Certified correlations of the spin-(3/2, ½) Heisenberg chain with single-ion anisotropy

Each cell n ∈ ℤ has spins aₙ and bₙ of lengths 3/2 and ½ (ħ = 1), and

H = Σₙ [aₙ·bₙ + bₙ·aₙ₊₁ + 0.25 (aᶻₙ)²].

Bound the mean of O = aᶻₙbᶻₙ, averaged over n, in every ground state, and then other correlations.

Bounds, including those on probabilities, are rounded outwards (lower ones down, upper ones up). Widths and probabilities come from the printed bounds.

The spectrum of O runs from −0.75 to 0.75. A matrix-product state of bond dimension χ = 48 has energy at most U = −1.7921 per cell. A ground state of H is a trial state for H + tΣₙO, so if that operator's energy is at least L(t), then t⟨O⟩ ≥ L(t) − U.

For t = 1, that operator is the sum of the translates of

K = a₁·b₁ + b₁·a₂ + 0.15 (aᶻ₁)² + 0.1 (aᶻ₂)² + aᶻ₁bᶻ₁.

The sectors of K begin at −2.044 for total Sᶻ = ±½, −2.073 for ±3/2, −2.076 for ±5/2 and 2.8125 for ±7/2. So ⟨O⟩ ≥ (−2.076 + 1.7921)/1 ≥ −0.284.

For t = −2, take

K = a₁·b₁ + b₁·a₂ + 0.25 (aᶻ₂)² − 2 aᶻ₁bᶻ₁.

The sectors of K begin at −1.7183 for total Sᶻ = ±½, −1.606 for ±3/2, −1.040 for ±5/2 and 0.5625 for ±7/2. So ⟨O⟩ ≤ (−1.719 + 1.7921)/(−2) ≤ −0.036.

Averaged over translations, any state's density matrix on the consecutive sites a₁, b₁, a₂, b₂, a₃, b₃ (written a₁…b₃) has equal marginals on its first and last four spins. Minimizing the energy over all such matrices, at round values of t picked with hindsight from the optimization below, gives:

t | L(t) | ⟨O⟩
−2 | −1.656 | ≤ −0.068
−1 | −1.706 | ≤ −0.086
−0.5 | −1.758 | ≤ −0.068
0.5 | −1.903 | ≥ −0.222
1 | −2.056 | ≥ −0.264
2 | −2.714 | ≥ −0.461

With t optimized for each side, and shown rounded, the interval closes as follows. Each row rests on separate certificates, which are not printed. Widths are fractions of the operator's spectral range.

best cluster tried of each length, by L(0) | L(0) | best t (lower, upper) | ⟨O⟩ | width | time
a₁b₁a₂ | −1.874 | 0.908, −1.5 | −0.251 to −0.044 | 14% | 0.1 s
a₁…b₂ | −1.874 | 0.91, −1.5 | −0.250 to −0.044 | 14% | 0.1 s
a₁…a₃ | −1.828 | 0.84, −1.01 | −0.215 to −0.086 | 8.6% | 0.4 s
a₁…b₃ | −1.823 | 0.85, −1.01 | −0.204 to −0.086 | 7.9% | 1 s

Without any U, a₁…b₃ allows −0.75 to 0.75; with U = −1.333 (χ = 1), −0.690 to 0.136; with U = −1.775 (χ = 2), −0.224 to −0.071.

The same method bounds other means. The last two columns, from the density matrix that gives L(0) and from the trial state, are uncertified.

operator | spectral range | proved on a₁…b₃ | width | at L(0) | trial state
aₙ·bₙ | 2 | −1.098 to −0.824 | 14% | −0.978 | −0.971
(aᶻₙ)² | 2 | 0.384 to 0.718 | 17% | 0.528 | 0.600
aᶻₙbᶻₙ | 1.5 | −0.204 to −0.086 | 7.9% | −0.145 | −0.160
aˣₙbˣₙ + aʸₙbʸₙ | 2 | −0.907 to −0.723 | 9.2% | −0.832 | −0.811
aᶻₙaᶻₙ₊₁ | 4.5 | −0.221 to 0.064 | 6.3% | −0.122 | −0.034
aˣₙaˣₙ₊₁ + aʸₙaʸₙ₊₁ | 5.606 | 1.806 to 2.375 | 10% | 2.180 | 2.028
bᶻₙbᶻₙ₊₁ | 0.5 | −0.018 to 0.057 | 15% | 0.018 | 0.019
bˣₙbˣₙ₊₁ + bʸₙbʸₙ₊₁ | 1 | 0.142 to 0.237 | 9.5% | 0.192 | 0.179
aᶻₙbᶻₙ₊₁ | 1.5 | −0.061 to 0.075 | 9.1% | 0.006 | −0.002

These averages over n have consequences. The spins aₙ and bₙ are entangled for at least some n, as −0.824 < −0.75, the limit for separable states. The spin aₙ has z component ±3/2 with mean probability 6.7 to 23.4%. The signs of ⟨aᶻₙaᶻₙ₊₁⟩, ⟨bᶻₙbᶻₙ₊₁⟩ and ⟨aᶻₙbᶻₙ₊₁⟩ stay open.